Model of an ion on its first red and second blue sidebands with a Stark term and a Kerr term: which of two sectors lies lower

A doublet (σz = ±1, σ₊ = σ₋† = |↑⟩⟨↓|) couples to an untruncated oscillator a. In units of a's quantum,
H = a†a + 2.5σz − 0.5σz a†a + 0.1a†²a² + 0.2(aσ₊ + a†σ₋) + 0.1(a†²σ₊ + a²σ₋).
E₁ is the lowest energy among the states that H connects to |0,↓⟩ (no quanta), and E₂ the same for |0,↑⟩. Enclose E₂ − E₁.

Bounds are rounded outwards (lower ones down, upper ones up), and pivots are rounded down. Gaps come from the printed numbers.

First sector. aσ₊ annihilates |0,↓⟩, and a†²σ₊ and a†σ₋ alternately generate |0,↓⟩, |2,↑⟩, |3,↓⟩, |5,↑⟩, |6,↓⟩, …. In this chain d(n) = ⟨n|H|n⟩ and β(n) = ⟨n−1|H|n⟩², counting sites from 0.
|3j,↓⟩: d(2j) = 3j − 2.5 + 0.5(3j) + 0.1(3j)(3j−1) = 0.9j² + 4.2j − 2.5, β(2j) = 0.04(3j).
|3j+2,↑⟩: d(2j+1) = (3j+2) + 2.5 − 0.5(3j+2) + 0.1(3j+2)(3j+1) = 0.9j² + 2.4j + 3.7, β(2j+1) = 0.01(3j+2)(3j+1).
Thus d = −2.5, 3.7, 2.6, 7, 9.5, 12.1, 18.2, 19, … and β = 0, 0.02, 0.12, 0.2, 0.24, 0.56, 0.36, 1.1, ….

Second sector. a²σ₋ annihilates |0,↑⟩, and a†σ₋ and a†²σ₊ alternately generate |0,↑⟩, |1,↓⟩, |3,↑⟩, |4,↓⟩, |6,↑⟩, ….
|3j,↑⟩: d(2j) = 3j + 2.5 − 0.5(3j) + 0.1(3j)(3j−1) = 0.9j² + 1.2j + 2.5, β(2j) = 0.01(3j)(3j−1).
|3j+1,↓⟩: d(2j+1) = (3j+1) − 2.5 + 0.5(3j+1) + 0.1(3j+1)(3j) = 0.9j² + 4.8j − 1, β(2j+1) = 0.04(3j+1).
Thus d = 2.5, −1, 4.6, 4.7, 8.5, 12.2, 14.2, 21.5, … and β = 0, 0.04, 0.06, 0.16, 0.3, 0.28, 0.72, 0.4, ….

In the first sector, ψ = (50, −1) has Σψ² = 2501 and Σdψ² = −6250 + 3.7 = −6246.3, and the links subtract 2(50√0.02) ≥ 14.1, so ⟨H⟩ ≤ (−6246.3 − 14.1)/2501 ≤ −2.503. For any weight q > 0, a link can lower the energy by at most qψ(n)² + (β/q)ψ(n−1)², by a completed square. So H ≥ diag R, with R(n) = d(n) − q(n) − β(n+1)/q(n+1) and q(0) = 0. In the second sector, q(2j) = 1.25(3j) and q(2j+1) = 1.25(3j+1) give
R(2j) = 0.9j² + 1.2j + 2.5 − 1.25(3j) − 0.032 = 0.9j² − 2.55j + 2.468,
R(2j+1) = 0.9j² + 4.8j − 1 − 1.25(3j+1) − 0.008(3j+2) = 0.9j² + 1.026j − 2.266.
Beyond site 3, R(n) ≥ R(4) = 0.968 ≥ x = −1.023, so there the pivots of H − x, eliminated inwards by p(n) = d(n) − x − β(n+1)/p(n+1), are at least q(n). From q(4) = 7.5, rounding down:
p(3): 5.723 − 0.3/7.5 → 5.683
p(2): 5.623 − 0.16/5.683 → 5.594
p(1): 0.023 − 0.06/5.594 → 0.012
p(0): 3.523 − 0.04/0.012 → 0.189
All are positive, so E₂ ≥ −1.023 > −2.503 ≥ E₁.

Conversely, for E₂, ψ = (1, −20, 1) has Σψ² = 402 and Σdψ² = 2.5 − 400 + 4.6 = −392.9, and the links subtract 2(20√0.04 + 20√0.06) ≥ 17.79, so ⟨H⟩ ≤ (−392.9 − 17.79)/402 ≤ −1.021. For E₁, q(2j) = 1.6(3j) and q(2j+1) = 1.6(3j+2) give
R(2j) = 0.9j² + 4.2j − 2.5 − 1.6(3j) − 0.00625(3j+1) = 0.9j² − 0.61875j − 2.50625,
R(2j+1) = 0.9j² + 2.4j + 3.7 − 1.6(3j+2) − 0.025 = 0.9j² − 2.4j + 0.475.
Beyond site 3, R(n) ≥ R(5) = −0.725 ≥ x = −2.505, and from q(4) = 9.6:
p(3): 9.505 − 0.24/9.6 → 9.48
p(2): 5.105 − 0.2/9.48 → 5.083
p(1): 6.205 − 0.12/5.083 → 6.181
p(0): 0.005 − 0.02/6.181 → 0.001
Hence 1.48 ≤ E₂ − E₁ ≤ −1.021 + 2.505 = 1.484.

With more digits, and the two gaps' sum relative to the splitting of about 1.48:
last site kept | E₁ | E₂ | both gaps/splitting | decided | time
1 | [−2.503238, −2.503224] | [−1.028, −1.011] | 0.011 | yes | 8 ms
2 | [−2.503236453, −2.503236391] | [−1.022091, −1.022029] | 4.2e-5 | yes | 7 ms
3 | [−2.5032364427, −2.5032364425] | [−1.02208284, −1.02208246] | 2.6e-7 | yes | 7 ms
So 1.48115360 ≤ E₂ − E₁ ≤ 1.48115399 from the last row, against 1.5 without the coupling. The last row's upper states have ⟨a†a⟩ ≈ 0.00105 and ⟨σz⟩ ≈ −0.999, against ⟨a†a⟩ ≈ 1.00 and ⟨σz⟩ ≈ −0.990 (uncertified).

With the couplings scaled by λ:
λ | E₂ − E₁
0.25 | [1.498, 1.499]
0.5 | [1.495, 1.496]
0.75 | [1.489, 1.490]
1 | [1.481, 1.482]
1.25 | [1.470, 1.471]
1.5 | [1.457, 1.458]
2 | [1.425, 1.426]